An electron in a hard sphere with an axial octupole

In atomic units and without spin, H = ½p² + 20(2z³ − 3x²z − 3y²z) in the continuum ball r < 1, with ψ = 0 at its wall. Enclose E, the lowest level with L_z = 0. Levels are counted within that sector.

Bounds are rounded outwards (lower ones and floors down, upper ones up). Gaps come from the printed numbers.

Split off U = 20(2z³ − 3x²z − 3y²z), which is at least −40 in the ball. The rest separates, and local energies bound its first levels:
level | orbital | at least | with U = −40
1 | 1s | 4.93 | −35.07
2 | 2p | 10.09 | −29.91
3 | 3d | 16.60 | −23.40
4 | 2s | 19.73 | −20.27
5 | 4f | 24.41 | −15.59
6 | 3p | 29.83 | −10.17
7 | 5g | 33.47 | −6.53
8 | 4d | 41.35 | 1.35
9 | 6h | 43.76 | 3.76
10 | 3s | 44.41 | 4.41
11 | 5f | 54.25 | 14.25

Try f = (1 − r)Y(0, 0), where Y(ℓ, m) are normalized spherical harmonics with Condon–Shortley signs.
  (2z³ − 3x²z − 3y²z)Y(0, 0) = r³[(2√7/7)Y(3, 0)], and ⟨r³⟩ = 5/28.
With ⟨½p²⟩ = 5, E ≤ 5, and the variance is 18.85. Temple's bound E ≥ ⟨H⟩ − variance/(ρ − ⟨H⟩) needs a floor ρ under level 2 but above ⟨H⟩, and −29.91 is too low.

To raise it, replace U by sU − 40(1 − s), so that every level rises with s. A floor ρ for one level then stays valid at larger s. There, each negative root of (H − ρ)v = μ(H − ρ)²v in a basis gives a floor ρ + 1/μ for one of the levels below (Lehmann). With 105 polynomials, and each s chosen beforehand from their Ritz values:
s | floor used | new floors, from level 1 | seconds, given the matrices
0.2 | 14.25 for level 11 | −27.10, −22.02, −15.42, −12.41, −7.48, −2.32, 1.58, 9.18, 11.92, 12.35 | 0.005
0.25 | 11.92 for level 9 | −25.11, −20.09, −13.43, −10.48, −5.42, −0.41, 3.64, 11.09 | 0.005
0.4 | 11.09 for level 8 | −19.18, −14.36, −7.49, −4.77, 0.79, 5.27, 9.86 | 0.004
0.5 | 9.86 for level 7 | −15.24, −10.62, −3.56, −0.99, 4.95, 9.01 | 0.004
0.55 | 9.01 for level 6 | −13.27, −8.77, −1.61, 0.90, 7.04 | 0.004
0.7 | 7.04 for level 5 | −7.41, −3.31, 4.19, 6.59 | 0.004
0.75 | 6.59 for level 4 | −5.47, −1.51, 6.10 | 0.004
0.95 | 6.10 for level 3 | 2.25, 5.52 | 0.004
With ρ = 5.52 as the floor for level 2, the single function f gives about 5.000 − 18.85/0.52, so E ≥ −32. Two orthogonal functions, each normalized, do better:
function | row of H | row of H² | coefficient
(1 − r)Y(0, 0) | 5.00, 3.72 | 43.9, 127.9 | 10
r³(1 − r)Y(3, 0) | 3.72, 27.50 | 127.9, 1262.3 | −1
That mixture has ⟨H⟩ ≈ 453.1/101 ≈ 4.49, ⟨H²⟩ ≈ 3094.3/101 ≈ 30.6 and variance 10.4, so −6 ≤ E ≤ 5.

Lehmann's lower bound is Temple's for the best mixture. Here it and Ritz's upper bound use polynomials in r, x, y and z that vanish at the wall, and Δ ≈ 3.10 is the distance to level 2.
degree | functions | Lehmann from 5.52 | Ritz | gap/Δ | seconds, given the matrices
1 | 1 | −32 | 6 | 12 | 0.003
2 | 3 | −31 | 6 | 12 | 0.003
3 | 6 | −16 | 5 | 6.8 | 0.003
4 | 10 | −1.6 | 4.3 | 1.9 | 0.003
5 | 15 | 3.0 | 4.3 | 0.42 | 0.003
7 | 28 | 3.62 | 4.17 | 0.18 | 0.003
9 | 45 | 4.126 | 4.157 | 0.010 | 0.004
11 | 66 | 4.1548 | 4.1566 | 5.8e-4 | 0.005
14 | 105 | 4.156531 | 4.156547 | 5.2e-6 | 0.008
The first floor, −29.91, is below E itself.

The best function has ⟨2z³ − 3x²z − 3y²z⟩ ≈ −0.0998 (f has 0), and its largest weights are 0.9356 on Y(0, 0), 0.0444 on Y(3, 0), 0.0087 on Y(2, 0), 0.0086 on Y(1, 0) and 0.0018 on Y(4, 0) (uncertified).

Scaling the applied field:
factor | steps in s | level 2's floor before | after | lower | upper
0.1 | 1 | 6.09 | 10.06 | 4.9283 | 4.9284
0.3 | 3 | −1.91 | 9.84 | 4.8764 | 4.8765
0.7 | 7 | −17.91 | 8.69 | 4.5955 | 4.5956
1 | 8 | −29.91 | 5.52 | 4.1565 | 4.1566
At factor 1.3 no bound was found.